A sum of squares for spinless fermions on a graph of five sites and five bonds

The c are fermion operators, and n = c†c. There are N particles. Enclose the lowest eigenvalue E₀ of
  (a) H = −n₁n₂ + n₂n₃ − n₂n₄ + n₃n₄ − n₄n₅ − (3c†₁c₂ + c†₂c₃ + 3c†₂c₄ + c†₃c₄ + 3c†₄c₅ + h.c.); N = 3
  (b) H = 2n₁n₂ + 3n₂n₃ + 2n₂n₄ + 3n₃n₄ + 2n₄n₅ + (2c†₁c₂ + c†₂c₃ + c†₂c₄ + c†₃c₄ + 2c†₄c₅ + h.c.); N = 2

Bounds are rounded outwards (lower ones down, upper ones up). Unless stated otherwise, percentages come from the rounded numbers as printed.

(a) The aim is to write the energy as a constant plus squares A†A, whose means cannot be negative. H is unchanged by complex conjugation and the site permutation (1 5)(2 4). Average the ground state over the group that these generate, and write ≃ between operators that then have equal means. Then H ≃ −12c†₁c₂ − 4c†₂c₃ − 6c†₂c₄ − 2n₁n₂ + 2n₂n₃ − n₂n₄. Take
  A₁ = 4c₁ − 6c₂ + 3c₄ − 3c₅
    A₁†A₁ = 16n₁ + 36n₂ + 9n₄ + 9n₅ − (24c†₁c₂ − 12c†₁c₄ + 12c†₁c₅ + 18c†₂c₄ − 18c†₂c₅ + 9c†₄c₅ + h.c.) ≃ 25n₁ + 45n₂ − 66c†₁c₂ + 60c†₁c₄ − 24c†₁c₅ − 36c†₂c₄
  A₂ = 14c†₁ + 12c†₂ + 3c†₄ − c†₅ − n₃c†₂
    A₂†A₂ = 350 − 196n₁ − 144n₂ − 23n₃ − 9n₄ − n₅ + 23n₂n₃ − (168c†₁c₂ + 42c†₁c₄ − 14c†₁c₅ + 36c†₂c₄ − 12c†₂c₅ − 3c†₄c₅ − 14n₃c†₁c₂ − 3n₃c†₂c₄ + n₃c†₂c₅ + h.c.) ≃ 350 − 197n₁ − 153n₂ − 23n₃ − 330c†₁c₂ − 60c†₁c₄ + 28c†₁c₅ − 72c†₂c₄ + 23n₂n₃ + 28n₃c†₁c₂ − 2n₃c†₁c₄ + 6n₃c†₂c₄
  A₃ = 7 − 9c†₂c₄ − 5c†₃c₄ − 6c†₄c₅ + 2n₃n₄ − 5n₄n₅
    A₃†A₃ = 49 + 106n₄ + 36n₅ − 81n₂n₄ + 7n₃n₄ − 81n₄n₅ − 20n₃n₄n₅ − (63c†₂c₄ + 35c†₃c₄ + 42c†₄c₅ + 12n₃c†₄c₅ + 45n₄c†₂c₃ + h.c.) ≃ 49 + 36n₁ + 106n₂ − 84c†₁c₂ − 70c†₂c₃ − 126c†₂c₄ − 81n₁n₂ + 7n₂n₃ − 81n₂n₄ − 90n₂c†₃c₄ − 24n₃c†₁c₂ − 20n₁n₂n₃
  A₄ = c†₂c†₄ + c†₃c†₄ (a Q condition, as squares of pairs c†c† are called)
    A₄†A₄ = 2 − n₂ − n₃ − 2n₄ + n₂n₄ + n₃n₄ − (c†₂c₃ − n₄c†₂c₃ + h.c.) ≃ 2 − 3n₂ − n₃ − 2c†₂c₃ + n₂n₃ + n₂n₄ + 2n₂c†₃c₄
  (Σn − 3) ≃ −3 + 2n₁ + 2n₂ + n₃, whose mean is 0
Let W = A₁†A₁ + A₂†A₂ + A₃†A₃ + 45A₄†A₄ + 68(Σn − 3), and compare it with the energy term by term:
operator | coefficient in W | in 40H
c†₁c₂ | −66 − 330 − 84 = −480 | −480
c†₂c₃ | −70 + 45·(−2) = −160 | −160
c†₂c₄ | −36 − 72 − 126 = −234 | −240
n₁n₂ | −81 | −80
n₂n₃ | 23 + 7 + 45 = 75 | 80
n₂n₄ | −81 + 45 = −36 | −40
n₁ | 25 − 197 + 36 + 68·2 = 0 | 0
c†₁c₄ | 60 − 60 = 0 | 0
c†₁c₅ | −24 + 28 = 4 | 0
n₂ | 45 − 153 + 106 + 45·(−3) + 68·2 = −1 | 0
n₃c†₁c₂ | 28 − 24 = 4 | 0
n₃ | −23 + 45·(−1) + 68 = 0 | 0
n₃c†₂c₄ | 6 | 0
n₃c†₁c₄ | −2 | 0
n₂c†₃c₄ | −90 + 45·2 = 0 | 0
n₁n₂n₃ | −20 | 0
1 | 350 + 49 + 45·2 + 68·(−3) = 285 | 0
So 40H ≃ W − 285 + n₂ − 4c†₁c₅ − 6c†₂c₄ + n₁n₂ + 5n₂n₃ − 4n₂n₄ − 4n₃c†₁c₂ + 2n₃c†₁c₄ − 6n₃c†₂c₄ + 20n₁n₂n₃. As ⟨W⟩ ≥ 0 and products of n's have means in [0, 1] and the other terms in [−½, ½], E₀ ≥ (−285 − 2 − 3 − 4 − 2 − 1 − 3)/40 = −15/2 = −7.5.

For an upper bound, take the state (unnormalized; a ket lists its sites' occupations, and its own creation operators stand in the order of those sites):
  |11100⟩ − 4|11010⟩ − 6|11001⟩ − 4|10110⟩ − 5|10101⟩ − 6|10011⟩ − 3|01110⟩ − 4|01101⟩ − 4|01011⟩ + |00111⟩ on sites 1, 2, 3, 4 and 5, with ⟨c†₁c₂⟩ = ⟨c†₄c₅⟩ = 14/43, ⟨c†₂c₃⟩ = ⟨c†₃c₄⟩ = 21/86, ⟨c†₂c₄⟩ = 11/43, ⟨n₁n₂⟩ = ⟨n₄n₅⟩ = 53/172, ⟨n₂n₃⟩ = ⟨n₃n₄⟩ = 13/86, ⟨n₂n₄⟩ = 41/172
This gives −12·(14/43) − 4·(21/86) − 6·(11/43) = −276/43 from the hopping and −2·(53/172) + 2·(13/86) − 41/172 = −95/172 from the interaction. So ⟨H⟩ = −1199/172 ≤ −6.9709.

Hence −7.5 ≤ E₀ ≤ −6.9709, a gap of 8.2% of the energy that the trial state gains by hopping (6.419). Numerically (uncertified) E₀ ≈ −6.9761, so the lower bound has over 99% of the slack. Of the unrounded lower bound's slack in the ground state, in shares rounded to add up, the squares in turn hold 19%, 3%, 15%, 1%, and the leftover terms 62%.

(b) Average as before. Then H ≃ 8c†₁c₂ + 4c†₂c₃ + 2c†₂c₄ + 4n₁n₂ + 6n₂n₃ + 2n₂n₄. Take
  A₁ = 3c†₄ − n₂c†₄ − 2n₃c†₄ − 3n₄c†₅
    A₁†A₁ = 9 − 5n₂ − 8n₃ + 4n₂n₃ + 5n₂n₄ + 8n₃n₄ − 9n₄n₅ − 4n₂n₃n₄ + (9c†₄c₅ − 3n₂c†₄c₅ − 6n₃c†₄c₅ + h.c.) ≃ 9 − 5n₂ − 8n₃ + 18c†₁c₂ − 9n₁n₂ + 12n₂n₃ + 5n₂n₄ − 12n₃c†₁c₂ − 6n₄c†₁c₂ − 4n₂n₃n₄
  A₂ = 11 − 9n₁ − 13n₂ − 4c†₂c₃ − 2c†₂c₄ + 4c†₃c₂ + c†₃c₄ + 2c†₄c₂ − c†₄c₃ + 3n₃n₄
    A₂†A₂ = 121 − 117n₁ − 97n₂ + 17n₃ + 5n₄ + 234n₁n₂ − 32n₂n₃ − 8n₂n₄ + 73n₃n₄ − 54n₁n₃n₄ − 78n₂n₃n₄ + (50c†₂c₃ + 30c†₂c₄ + 8c†₃c₄ − 16n₂c†₃c₄ − 2n₃c†₂c₄ + 16n₄c†₂c₃ + h.c.) ≃ 121 − 117n₁ − 92n₂ + 17n₃ + 116c†₂c₃ + 60c†₂c₄ + 234n₁n₂ + 41n₂n₃ − 8n₂n₄ − 4n₃c†₂c₄ − 54n₁n₃n₄ − 78n₂n₃n₄
  A₃ = 5n₂ + 5c†₂c₁ + 2n₂n₃ + n₂n₄
    A₃†A₃ = 25n₁ + 25n₂ − 25n₁n₂ + 24n₂n₃ + 11n₂n₄ + 4n₂n₃n₄ + (25c†₁c₂ + 10n₃c†₁c₂ + 5n₄c†₁c₂ + h.c.) ≃ 25n₁ + 25n₂ + 50c†₁c₂ − 25n₁n₂ + 24n₂n₃ + 11n₂n₄ + 20n₃c†₁c₂ + 10n₄c†₁c₂ + 4n₂n₃n₄
  (Σn − 2) ≃ −2 + 2n₁ + 2n₂ + n₃, whose mean is 0
Let W = 5A₁†A₁ + A₂†A₂ + 3A₃†A₃ + 21(Σn − 2):
operator | in W | in 30H
c†₁c₂ | 5·18 + 3·50 = 240 | 240
c†₂c₃ | 116 | 120
c†₂c₄ | 60 | 60
n₁n₂ | 5·(−9) + 234 + 3·(−25) = 114 | 120
n₂n₃ | 5·12 + 41 + 3·24 = 173 | 180
n₂n₄ | 5·5 − 8 + 3·11 = 50 | 60
n₂ | 5·(−5) − 92 + 3·25 + 21·2 = 0 | 0
n₃ | 5·(−8) + 17 + 21 = −2 | 0
n₂n₃n₄ | 5·(−4) − 78 + 3·4 = −86 | 0
n₄c†₁c₂ | 5·(−6) + 3·10 = 0 | 0
n₃c†₁c₂ | 5·(−12) + 3·20 = 0 | 0
n₁ | −117 + 3·25 + 21·2 = 0 | 0
n₁n₃n₄ | −54 | 0
n₃c†₂c₄ | −4 | 0
1 | 5·9 + 121 + 21·(−2) = 124 | 0
So 30H ≃ W − 124 + 2n₃ + 4c†₂c₃ + 6n₁n₂ + 7n₂n₃ + 10n₂n₄ + 4n₃c†₂c₄ + 54n₁n₃n₄ + 86n₂n₃n₄. Thus E₀ ≥ (−124 − 2 − 2)/30 = −64/15 ≥ −4.2667.

For an upper bound, take the state:
  |11000⟩ + 2|10100⟩ − 7|10010⟩ + 7|10001⟩ − 2|01100⟩ + 5|01010⟩ − 7|01001⟩ − 2|00110⟩ + 2|00101⟩ + |00011⟩ on sites 1, 2, 3, 4 and 5, with ⟨c†₁c₂⟩ = ⟨c†₄c₅⟩ = −44/95, ⟨c†₂c₃⟩ = ⟨c†₃c₄⟩ = −11/95, ⟨c†₂c₄⟩ = −9/95, ⟨n₁n₂⟩ = ⟨n₄n₅⟩ = 1/190, ⟨n₂n₃⟩ = ⟨n₃n₄⟩ = 2/95, ⟨n₂n₄⟩ = 5/38
This gives 8·(−44/95) + 4·(−11/95) + 2·(−9/95) = −414/95 from the hopping and 4·(1/190) + 6·(2/95) + 2·(5/38) = 39/95 from the interaction. So ⟨H⟩ = −75/19 ≤ −3.9473.

Hence −4.2667 ≤ E₀ ≤ −3.9473, a gap of 7.3% of the energy that the trial state gains by hopping (4.358). Numerically E₀ ≈ −3.9714, so the lower bound has 92% of the slack. The squares hold 5%, 32%, 5%, and the leftover terms 58%.